An off-centre donor in a parabolic dot and a magnetic field

The confinement has ω_x = 0.5, ω_y = 0.5 and ω_z = 4, and B = 1 lies along z. In effective atomic units and without spin, H = ½(p + A)² + 0.125(x − 1)² + 0.125y² + 8z² − 1/r, with A = (−½y, ½x, 0). Enclose E, the lowest level with even parity under z → −z, in the 3D continuum.

Bounds, including intermediate ones, are rounded outwards (lower ones down, upper ones up), and each ε up to which W ≥ 0 is proved is rounded down. Gaps and percentages come from the printed numbers.

Expanded, H = H₀ − 1/r with H₀ = ½p² + 0.25ρ² + 8z² − 0.25x + ½L_z + 0.125, where ρ² = x² + y². Its normal modes have Ω⁴ − 1.5Ω² + 0.0625 = 0, or Ω = 0.2071 and 1.207; Ω = 4 along z. So its spectrum in the sector starts at E₀ ≈ 2.707.

By the diamagnetic inequality, 0.25(p + A)² − 1/r ≥ −0.5/0.5. The rest of H is at least 1.847, so E ≥ 0.847. Giving 0.185p² to the attraction puts its level n = 1 at −0.5/0.37. Then H₀ − 0.185p² has Ω⁴ − 1.13Ω² + 0.004225 = 0, or Ω = 0.06125 and 1.061; Ω = 3.175 along z; and a classical minimum of −37/208, so it's at least 1.970. Together, E ≥ 0.618. From above, the trial function e^(−λr) with nℓ, m = 1s, 0 has ⟨H⟩ = 0.5λ² − λ + 0.125 + 8.5/λ², and λ = 2.3 gives E ≤ 2.077.

To prove E ≥ ε, show that H − ε has no negative eigenvalue. For a share t of the kinetic energy, write H − ε = [t(p² + λ²)/2 − 1/r] + W. The bracket is diagonal in the Sturmians, which are Coulomb functions with the common exponent λ and ⟨1/r⟩ = 1. Its entries are tλn − 1, with n = radial nodes + ℓ + 1, so only the first few are negative. If W ≥ 0, then W ≥ WP(PWP)⁻¹PW for any projector P (Aronszajn), and with P on a few Sturmians that leaves a finite matrix. For one function φ, with w = ⟨s, Wφ⟩ on each Sturmian s, the determinant changes sign, so that one negative eigenvalue is lifted, if ⟨φ, Wφ⟩ + Σw²/(tλn − 1) < 0. Sturmians left out of a table have w = 0.

Take t = 0.253, λ = 3 and ε = 1.12. Then H₀ − 0.1265p² has Ω⁴ − 1.247Ω² + 0.015252 = 0, or Ω = 0.11115 and 1.1111; Ω = 3.4572 along z; and a classical minimum of −0.064018, so it's at least 2.2757. That is at least ε + tλ²/2 = 2.2585, so W ≥ 0. For the single Sturmian φ with nℓ, m = 1s, 0, which L_z annihilates,
  Wφ = [2.241/r − 5.495 + 0.25ρ² + 8z² − 0.25x]φ.
The table has each operator's element between s and φ at λ = 1. By scaling, w is their sum with the weights −5.495/3 ≈ −1.8317, 0.25/3³ ≈ 0.0092593, 8/3³ ≈ 0.29630 and −0.25/3² ≈ −0.027778, plus 2.241 for s = φ.
s (nℓ, m) | overlap | ρ² | z² | x | w | tλn − 1 | w²/(tλn − 1)
1s, 0 | 1 | 2 | 1 | 0 | 0.7241 | −0.241 | −2.176
2s, 0 | −√2/2 | −3√2 | −3√2/2 | 0 | 0.6274 | 0.518 | 0.7599
2p, 1 | 0 | 0 | 0 | −1 | 0.02778 | 0.518 | 0.0015
2p, −1 | 0 | 0 | 0 | 1 | −0.02778 | 0.518 | 0.0015
3s, 0 | 0 | 2√3 | √3 | 0 | 0.5453 | 1.277 | 0.2329
3p, 1 | 0 | 0 | 0 | 1/2 | −0.01389 | 1.277 | 1.5e-4
3p, −1 | 0 | 0 | 0 | −1/2 | 0.01389 | 1.277 | 1.5e-4
3d, 0 | 0 | −√6 | √6 | 0 | 0.7031 | 1.277 | 0.3871
4s, 0 | 0 | −1 | −1/2 | 0 | −0.1574 | 2.036 | 0.01217
4d, 0 | 0 | 1 | −1 | 0 | −0.2870 | 2.036 | 0.04046
The last column and ⟨φ, Wφ⟩ = 0.7241 add up to −0.016 < 0. That lifts the bracket's only negative entry, so E ≥ 1.12.

Now P takes all Sturmians with n ≤ N. The upper bound is Rayleigh–Ritz's in the same shells, with its own λ, and both are checked in interval arithmetic.
N | functions | λ | t | lower | upper | gap/binding | seconds, given λ
1 | 1 | 2.9 | 0.265 | 1.12 | 2.08 | 0.71 | 0.02
2 | 4 | 4 | 0.16 | 1.17 | 1.83 | 0.48 | 0.02
3 | 10 | 3 | 0.235 | 1.248 | 1.46 | 0.16 | 0.02
5 | 35 | 4 | 0.144 | 1.318 | 1.371 | 0.039 | 0.04
7 | 84 | 4 | 0.142 | 1.3376 | 1.3494 | 0.0087 | 0.09
10 | 220 | 4 | 0.142 | 1.3444 | 1.34631 | 0.0014 | 0.4
14 | 560 | 5 | 0.0969 | 1.345790 | 1.345884 | 6.9e-5 | 5
With E₀ ≈ 2.7071068, the binding energy obeys 1.361222 ≤ E₀ − E ≤ 1.361317, and relative gaps use its lower end. The earlier lower bounds fall short of the best upper one by 37% (diamagnetic inequality), 53% (shared kinetic energy) and 17% (one-function projection).

Keeping only the lowest angular momenta, at N = 10 and the same λ, with t searched afresh:
max ℓ | its weight in ψ at N = 14 (uncertified) | lower | upper
0 | 0.9000 | 1.22 | 1.78
1 | 0.0129 | 1.22 | 1.78
2 | 0.0760 | 1.310 | 1.420
3 | 0.0021 | 1.310 | 1.416
4 | 0.0076 | 1.333 | 1.361

At N = 10 and λ = 4, a small t leaves more Sturmians with tλn < 1, and a large t makes W ≥ 0 fail sooner:
t | 1/(tλ) | W ≥ 0 is proved up to ε = | lower
0.01 | 25.0 | 2.612 | none found
0.04 | 6.25 | 2.326 | 1.318
0.08 | 3.13 | 1.944 | 1.3391
0.142 | 1.76 | 1.346 | 1.3444
0.28 | 0.893 | −0.023 | −0.03

The best Ritz function's moments (uncertified), with the first trial's in brackets, are ⟨1/r⟩ ≈ 1.75 (2.30), ⟨x²⟩ ≈ 0.372 (0.189), ⟨y²⟩ ≈ 0.340 (0.189), ⟨z²⟩ ≈ 0.112 (0.189), ⟨x⟩ ≈ 0.138 (0) and ⟨L_z⟩ ≈ −0.0103 (0).

Other levels, bounded the same way:
sector | level | lower | upper | level − E ≥ | ≤
odd in z | 1 | 5.7466 | 5.7513 | 4.4007 | 4.4056

The sector's lowest level of H + gx is concave in g, and its slope is the mean ⟨x⟩. So the chords between lower bounds at ±g and E ≤ 1.345884 enclose that mean.
g | lower at g | lower at −g | mean ≥ | ≤
0.07 | 1.354066 | 1.334523 | 0.116 | 0.163
0.007 | 1.346749 | 1.344785 | 0.123 | 0.157
0.0008 | 1.345898 | 1.345650 | 0.01 | 0.30